Ground-state bootstrap of a pair of quartic oscillators

On the whole of ℝ², with ħ = 1, H = 0.5p_x² + 0.125p_y² + V and
  V = (x² + y²) + 0.1(x⁴ + y⁴) + (x − y)² + x.
Bound the ground energy E₀ on both sides.

Bounds, including derived ones, are rounded outwards (lower ones down, upper ones up). Widths, growth factors and percentages come from the printed numbers, and keep two significant digits.

Expanded, V = 0.1x⁴ + 0.1y⁴ + 2x² − 2xy + 2y² + x. The partial derivatives of V are
  V_x = 0.4x³ + 4x − 2y + 1
  V_y = 0.4y³ − 2x + 4y
Stationarity, ⟨[H, O]⟩ = 0, gives
  O = xp_x: ⟨p_x²⟩ = 0.4⟨x⁴⟩ + 4⟨x²⟩ − 2⟨xy⟩ + ⟨x⟩
  O = yp_y: ⟨p_y²⟩ = 1.6⟨y⁴⟩ − 8⟨xy⟩ + 16⟨y²⟩
  O = p_x: 0.4⟨x³⟩ + 4⟨x⟩ − 2⟨y⟩ + 1 = 0
  O = p_y: 0.4⟨y³⟩ − 2⟨x⟩ + 4⟨y⟩ = 0
So E₀ = ⟨ε⟩, with ε = 0.3x⁴ + 0.3y⁴ + 4x² − 4xy + 4y² + 1.5x.

Every state has ⟨O†O⟩ ≥ 0, and the ground state also has ⟨O†[H, O]⟩ ≥ 0, as O cannot lower its energy. For O = ∂_x + W, with a polynomial W, these are ⟨P⟩ ≥ 0 and ⟨N⟩ ≥ 0, where
  P = xV_x + W² − W_x, N = ½V_xx − 2WV_x + 0.5W_x² + 0.125W_y², and likewise in the other variables, with their own ⟨p²⟩ from above as the first term of P.

From below:
  O = ∂_x + 0.51 + 2x − 0.67y − 0.06x² − 0.01y²: P₁ = 0.4036x⁴ + 0.0012x²y² + 0.0001y⁴ − 0.24x³ + 0.0804x²y − 0.04xy² + 0.0134y³ + 7.9388x² − 4.68xy + 0.4387y² + 3.16x − 0.6834y − 1.7399
  O = ∂_y + 0.36 − 0.7x + 3.8y − 0.04x² − 0.06y²: P₂ = 0.0016x⁴ + 0.0048x²y² + 1.6036y⁴ + 0.056x³ − 0.304x²y + 0.084xy² − 0.456y³ + 0.4612x² − 13.32xy + 30.3968y² − 0.504x + 2.856y − 3.6704
  ε − 0.498P₁ − 0.125P₂ − 0.004V_x = 0.0988072x⁴ − 0.0011976x²y² + 0.0995002y⁴ + 0.11092x³ − 0.0020392x²y + 0.00942xy² + 0.0503268y³ − 0.0111724x² − 0.00436xy − 0.0180726y² − 0.02668x − 0.0086668y + 1.3212702
This equals 1.313 + vᵀGv, where the positive pivots of G's Gaussian elimination show that it is a sum of squares:
  v = (y², x², y, x, 1), G = [0.0995002, −0.0005988, 0.0251634, 0.00471, −0.015; −0.0005988, 0.0988072, −0.0010196, 0.05546, −0.023; 0.0251634, −0.0010196, 0.0119274, −0.00218, −0.0043334; 0.00471, 0.05546, −0.00218, 0.0348276, −0.01334; −0.015, −0.023, −0.0043334, −0.01334, 0.0082702], pivots ≈ 0.10, 0.099, 0.0056, 0.0019, 5.1×10⁻⁴
Hence E₀ ≥ 1.313.

Give weight 1 to x and y and weight 2 to each momentum. Both conditions, for all O up to a total weight, and stationarity, for products of two such O, form a semidefinite program in the moments. Its least and greatest ⟨H⟩ bound E₀, and its duals are checked exactly. The width between the bounds is relative to the zero-point energy, E₀ − min V ≈ 1.50.

constraints | free moments | lower | upper | width | seconds
⟨V⟩ with position moments only | 14 | −0.1654 | none | — | 0.01
weight 2, without ⟨O†[H, O]⟩ ≥ 0 | 11 | 1.315 | none | — | 0.02
weight 2 (8 operators) | 17 | 1.315 | 1.350 | 0.023 | 0.04
weight 3 (16 operators) | 35 | 1.332530 | 1.33273 | 1.3×10⁻⁴ | 0.1
weight 4 (30 operators) | 52 | 1.33254276 | 1.33254282 | 4.0×10⁻⁸ | 0.4

Trial states give E₀ ≤ 1.373 (Hartree product) and E₀ ≤ 1.33254277 (44 oscillator states a variable). The bootstrap's upper bound passes the first at weight 2.

With constraints left out at weight 3, each bound's distance from the opposite end of the best interval, [1.33254276, 1.33254277], grows by the factor in brackets:

restriction | lower | upper
momenta appear in no product | 1.33239 (×12) | 1.3413 (×47)
no O above weight 2 mixes variables | 1.332518 (×1.9) | 1.33281 (×1.4)
⟨O†[H, O]⟩ ≥ 0 only to weight 2, stationarity kept | 1.315 (×1400) | 1.350 (×93)
no O of weight 3 acts on x | 1.319 (×1100) | 1.345 (×67)
no O of weight 3 acts on y | 1.3287 (×300) | 1.3369 (×23)

The same constraints bound other means. The further columns are uncertified.

mean of | certified at weight 3 | a loose optimum at weight 2, without ⟨O†[H, O]⟩ ≥ 0 | Hartree product state
x | [−0.29620, −0.29612] | −0.29 | −0.30
y | [−0.14208, −0.14202] | −0.14 | −0.14
x² | [0.34267, 0.34286] | 0.35 | 0.33
y² | [0.15654, 0.15661] | 0.16 | 0.14
xy | [0.08534, 0.08542] | 0.088 | 0.043
x⁴ | [0.3301, 0.3324] | 0.21 | 0.30
p_x² | [1.03645, 1.03680] | 1.01 | 1.05

The covariance of x and y is in [0.04325, 0.04337], so they are correlated. A Gaussian with variances 0.24 and 0.12, centred at (−0.3, −0.14), gives E₀ ≤ 1.3733, above the best upper bound by 2.7% of the zero-point energy. The harmonic approximation min V + ½Σω, with min V ≈ −0.1654 and ω ≈ 0.846, 2.103, gives 1.3091, which is provably too low.